Two-electron density-matrix bounds for the metaphosphate ion (PO₃⁻), (12e, 10o)

The model geometry is planar D3h, with these bond lengths in Å: each P–O 1.50. H is the Coulomb Hamiltonian of 12 electrons in the 10 natural orbitals of a ¹A₁ CASSCF/cc-pVDZ solution, with 14 inner orbitals (8 a₁, 1 b₁, 5 b₂) kept full. This finite model is defined by its integrals in double precision, and its lower bounds say nothing about the continuum.

Orbitals (C2v labels; main atomic weights):
1 (b₁): π(P–O); O 2p 59%, P 3p 40%
2 (a₁): σ(P–O); O 2p 55%, P 3s 39%
3 (a₂): nonbonding π; O2/O3 2p 97%
4 (b₁): nonbonding π; O1 2p 65%, O2/O3 2p 32%
5 (a₁): σ(P–O1); O1 2p 52%, O2/O3 2p 28%
6 (b₂): σ(P–O2, P–O3); O2/O3 2p 78%, P 3p 15%
7 (b₁): π*(P–O); P 3p 58%, O 2p 39%
8 (a₁): σ*(P–O); P 3s 49%, O 2p 36%
9 (a₁): σ*(P–O1); P 3p 42%, O2/O3 2p 9%, non-valence 31%
10 (b₂): σ*(P–O2, P–O3); P 3p 42%, O2/O3 2p 15%, non-valence 31%

The determinant Φ with occupations |2222220000⟩ lies at −565.4050 hartree. E is H's lowest singlet eigenvalue, in millihartree (mEh) from there, and −E will be called the correlation energy. How closely does each positivity condition bound E, and what does it forbid?

Energy bounds are rounded outwards (lower ones down, upper ones up). The gaps and percentages that follow come from the printed numbers, and are rounded down where marked ≥.

⟨H⟩ is linear in the one- and two-electron density matrices (the moments), so its minimum under conditions that every state obeys is a lower bound, here certified in interval arithmetic. The minimizing moments are called the optimum. With annihilators a, occupations n = a†a and their total N, ⟨B†B⟩ ≥ 0 for any linear combination B of monomials aa (D), a†a† (Q) or a†a (G). For aaa (T1) or a†aa (T2), the three-electron terms cancel in ⟨B†B + BB†⟩ ≥ 0. The moments are spin-invariant, and obey the sum rules ⟨X(N − 12)⟩ = ⟨XS_z⟩ = 0 for X = 1 or a†a. So the 12 electrons form 21 singlet and 45 triplet pairs, and the 8 holes 10 and 18. The 737 distinct moments fill blocks of these sizes.
operators | A₁ | A₂ | B₁ | B₂
D, Q, spin 0 | 20 | 10 | 14 | 11
D, Q, spin 1 | 10 | 10 | 14 | 11
G, spin 0 | 30 | 20 | 28 | 22
G, spin 1 | 30 | 20 | 28 | 22
T1, spin 1/2 | 88 | 77 | 87 | 78
T1, spin 3/2 | 26 | 34 | 30 | 30
T2, spin 1/2 | 268 | 232 | 264 | 236
T2, spin 3/2 | 114 | 111 | 117 | 108

H couples Φ by V = 141 mEh to a function with occupations |2212211100⟩ that lies Δ = 1482 above it, so those two alone reach about Δ/2 − √(V² + Δ²/4) = −13. Full CI (3,564 ¹A₁ functions) gives a state Ψ with the leading weights |2222220000⟩ 0.941, |2212211100⟩ 0.0071, |2221121100⟩ 0.0071, |2220222000⟩ 0.0039, |2202222000⟩ 0.0039, |2222200200⟩ 0.0027 and occupations 1.988, 1.986, 1.980, 1.980, 1.972, 1.972, 0.050, 0.043, 0.014, 0.014. Ψ proves E ≤ −113.636 and is numerically exact, so a lower bound's gap to that is its own slack. Among cheaper upper bounds, CISD (94 functions) gives −106.9, CISDT (467 functions) gives −110.2 and CISDTQ (1,425 functions) gives −113.547.

In the ladder, Pauli caps each spin orbital at one electron. An eigenvalue is the least value of a condition's mean square over B with coefficients of norm 1, and the last column has those below −10⁻⁵ of the next two conditions, at each optimum.
conditions | E ≥ | gap | gap over −E | seconds | eigenvalues
D | −10539 | 10425.364 | 9174% | 0.3 | Q −3.1, G −13
D+Pauli | −8463 | 8349.364 | 7347% | 0.3 | Q −1.0, G −9.9
DQ | −464 | 350.364 | 308% | 0.3 | G −0.46, T1 −0.20
DG | −141.2 | 27.564 | 24% | 0.5 | Q −0.050, T1 −0.045
DQG | −125.35 | 11.714 | 10% | 0.5 | T1 −0.0034, T2 −0.0057
DQG+T1 | −119.40 | 5.764 | 5.1% | 1.1 | T2 −0.0027
DQG+T2 | −114.169 | 0.533 | 0.47% | 8.6 | –
DQG+T1+T2 | −114.169 | 0.533 | 0.47% | 9.6 | –

D alone lets orbital 2 [σ(P–O)] hold 4.69 electrons, and Pauli closes 20% of the D gap.

The D+Pauli optimum violates Q, for example on orbital 4 [nonbonding π]. For B = a†₄↑a†₄↓, B†B = (1−n₄↑)(1−n₄↓) = 1 − n₄↑ − n₄↓ + n₄↑n₄↓ has the mean 0.004 in Ψ, but −0.991 in that optimum. In all, Q closes 96% of the D+Pauli gap. Imposing this inequality alone gives E ≥ −8454, or 0.1% of the gain from Q.

The DQ optimum violates G, for example on orbitals 7 [π*(P–O)] and 9 [σ*(P–O1)]. For B = a†₇↑a₉↑, B†B = (1−n₇↑)n₉↑ = n₉↑ − n₇↑n₉↑ has the mean 0.006 in Ψ, but −0.077 in that optimum. In all, G closes 97% of the DQ gap. Imposing this inequality alone gives E ≥ −454, or 3.0% of the gain from G. All of G on these 2 orbitals gives E ≥ −452, or 3.5% of that gain.

The DG optimum violates Q, for example on orbitals 3, 4 [nonbonding π]. Take B₁ = a†₃↑a†₃↓ and B₂ = a†₄↑a†₄↓.
rounded mean of | Ψ | DG
B₁†B₁ = (1−n₃↑)(1−n₃↓) = 1 − n₃↑ − n₃↓ + n₃↑n₃↓ | 0.004 | 0.000
B₂†B₂ = (1−n₄↑)(1−n₄↓) = 1 − n₄↑ − n₄↓ + n₄↑n₄↓ | 0.004 | 0.000
B₁†B₂ = a₃↓a₃↑a†₄↑a†₄↓ = a†₄↑a†₄↓a₃↓a₃↑ | 0.004 | −0.013
In the last column B₁ has a mean square of about zero, which by Cauchy–Schwarz leaves no room for such a cross term. For B = B₁ + B₂, ⟨B†B⟩ = 0.000 + 0.000 − 2×0.013 = −0.026, against 0.016 in Ψ. In all, Q closes 58% of the DG gap. Imposing this 2×2 block alone gains next to nothing. All of Q on these 2 orbitals gains next to nothing.

The DQG optimum violates T1, for example on orbitals 5 [σ(P–O1)], 6 [σ(P–O2, P–O3)], 8 [σ*(P–O)], 9 [σ*(P–O1)] and 10 [σ*(P–O2, P–O3)]. Take B₁ = a₁₀↑a₉↑a₅↑, B₂ = a₁₀↑a₈↑a₅↑ and B₃ = a₉↑a₈↑a₆↑ (braces are anticommutators).
rounded mean of | Ψ | DQG
{B₁†, B₁} = n₅↑n₉↑n₁₀↑ + (1−n₅↑)(1−n₉↑)(1−n₁₀↑) = 1 − n₅↑ − n₉↑ − n₁₀↑ + n₅↑n₉↑ + n₅↑n₁₀↑ + n₉↑n₁₀↑ | 0.0082 | 0.0099
{B₂†, B₂} = n₅↑n₈↑n₁₀↑ + (1−n₅↑)(1−n₈↑)(1−n₁₀↑) | 0.0043 | 0.0020
{B₃†, B₃} = n₆↑n₈↑n₉↑ + (1−n₆↑)(1−n₈↑)(1−n₉↑) | 0.0043 | 0.0020
{B₁†, B₂} = [n₅↑n₁₀↑ − (1−n₅↑)(1−n₁₀↑)]a†₉↑a₈↑ = −(1 − n₅↑ − n₁₀↑)a†₉↑a₈↑ | 0.0034 | 0.0039
{B₁†, B₃} = −[n₉↑ + (1−n₉↑)]a†₅↑a†₁₀↑a₈↑a₆↑ = −a†₅↑a†₁₀↑a₈↑a₆↑ | −0.0034 | −0.0039
{B₂†, B₃} = [n₈↑ + (1−n₈↑)]a†₅↑a†₁₀↑a₉↑a₆↑ = a†₅↑a†₁₀↑a₉↑a₆↑ | 0.0012 | 0.0017
For B = B₁ − B₂ + B₃, the last column gives ⟨B†B + BB†⟩ = 0.0099 + 0.0020 + 0.0020 − 2×0.0039 − 2×0.0039 − 2×0.0017 = −0.0051, against 0.0008 in Ψ. In all, T1 closes 51% of the DQG gap. Imposing this 3×3 block alone gives E ≥ −124.99, or 6.1% of the gain from T1. All of T1 on these 5 orbitals gives E ≥ −124.41, or 16% of that gain.

The DQG optimum violates T2, for example on orbitals 1 [π(P–O)], 2 [σ(P–O)], 7 [π*(P–O)] and 8 [σ*(P–O)]. Take B₁ = a†₇↓a₂↑a₁↑ and B₂ = a†₂↓a₈↑a₂↑.
rounded mean of | Ψ | DQG
{B₁†, B₁} = n₁↑n₂↑(1−n₇↓) + (1−n₁↑)(1−n₂↑)n₇↓ = n₇↓ + n₁↑n₂↑ − n₁↑n₇↓ − n₂↑n₇↓ | 0.9668 | 0.9683
{B₂†, B₂} = n₂↑(1−n₂↓)n₈↑ + (1−n₂↑)n₂↓(1−n₈↑) | 0.0036 | −0.0001
{B₁†, B₂} = −[n₂↑ + (1−n₂↑)]a†₁↑a†₂↓a₈↑a₇↓ = −a†₁↑a†₂↓a₈↑a₇↓ | 0.0175 | 0.0310
The last column's −0.0001 for B₂ is already impossible, and the cross term makes it worse. For B = B₁ − 19B₂, ⟨B†B + BB†⟩ = 0.9683 − 361×0.0001 − 38×0.0310 = −0.2458, against 1.6014 in Ψ. In all, T2 closes 95% of the DQG gap. Imposing this 2×2 block alone gains next to nothing. All of T2 on these 4 orbitals gives E ≥ −125.16, or 1.7% of the gain from T2.

The DQG+T1 optimum violates T2, for example on orbitals 3, 4 [nonbonding π], 5 [σ(P–O1)], 6 [σ(P–O2, P–O3)] and 7 [π*(P–O)]. Take B₁ = a†₆↑a₇↑a₃↑ and B₂ = a†₅↑a₇↑a₄↑.
rounded mean of | Ψ | DQG+T1
{B₁†, B₁} = n₃↑(1−n₆↑)n₇↑ + (1−n₃↑)n₆↑(1−n₇↑) = n₆↑ − n₃↑n₆↑ + n₃↑n₇↑ − n₆↑n₇↑ | 0.00136 | 0.00074
{B₂†, B₂} = n₄↑(1−n₅↑)n₇↑ + (1−n₄↑)n₅↑(1−n₇↑) | 0.00136 | 0.00074
{B₁†, B₂} = −[n₇↑ + (1−n₇↑)]a†₃↑a†₅↑a₆↑a₄↑ = −a†₃↑a†₅↑a₆↑a₄↑ | 0.00036 | 0.00087
In the last column the cross term's size exceeds the Cauchy–Schwarz limit √(0.00074×0.00074) = 0.00074. For B = B₁ − B₂, ⟨B†B + BB†⟩ = 0.00074 + 0.00074 − 2×0.00087 = −0.00026, against 0.00200 in Ψ. In all, T2 closes 91% of the DQG+T1 gap. Imposing this 2×2 block alone gains next to nothing. All of T2 on these 5 orbitals gives E ≥ −119.37, or 0.6% of the gain from T2.

The optima's moments, here and above, are uncertified. In this selection, n with no arrow counts both spins, and S is an orbital's spin.
rounded mean of | Ψ | DQG+T1+T2 | DQG+T1 | DQG | DQ
n₁ | 1.988 | 1.988 | 1.985 | 1.984 | 1.882
n₂ | 1.986 | 1.986 | 1.985 | 1.984 | 1.917
n₃, n₄ | 1.980 | 1.980 | 1.976 | 1.974 | 1.750
n₅, n₆ | 1.972 | 1.972 | 1.971 | 1.970 | 1.870
n₇ | 0.050 | 0.051 | 0.055 | 0.057 | 0.305
n₈ | 0.043 | 0.043 | 0.049 | 0.054 | 0.500
n₉, n₁₀ | 0.014 | 0.015 | 0.016 | 0.017 | 0.079
a†₇↑a†₇↓a₃↓a₃↑ | −0.062 | −0.062 | −0.069 | −0.076 | −0.264
a†₈↑a†₈↓a₅↓a₅↑ | −0.052 | −0.053 | −0.057 | −0.065 | −0.136
a†₇↑a†₇↓a₁↓a₁↑ | −0.041 | −0.041 | −0.048 | −0.057 | 0.017
S₃·S₇ | −0.008 | −0.008 | −0.007 | −0.007 | 0.000
S₅·S₈ | −0.005 | −0.005 | −0.004 | −0.004 | −0.014

So −114.169 ≤ E ≤ −113.636. CISD provably holds at least 106.9/125.35 ≥ 85.2% of the correlation energy by DQG, and 106.9/114.169 ≥ 93.6% by DQG+T1+T2.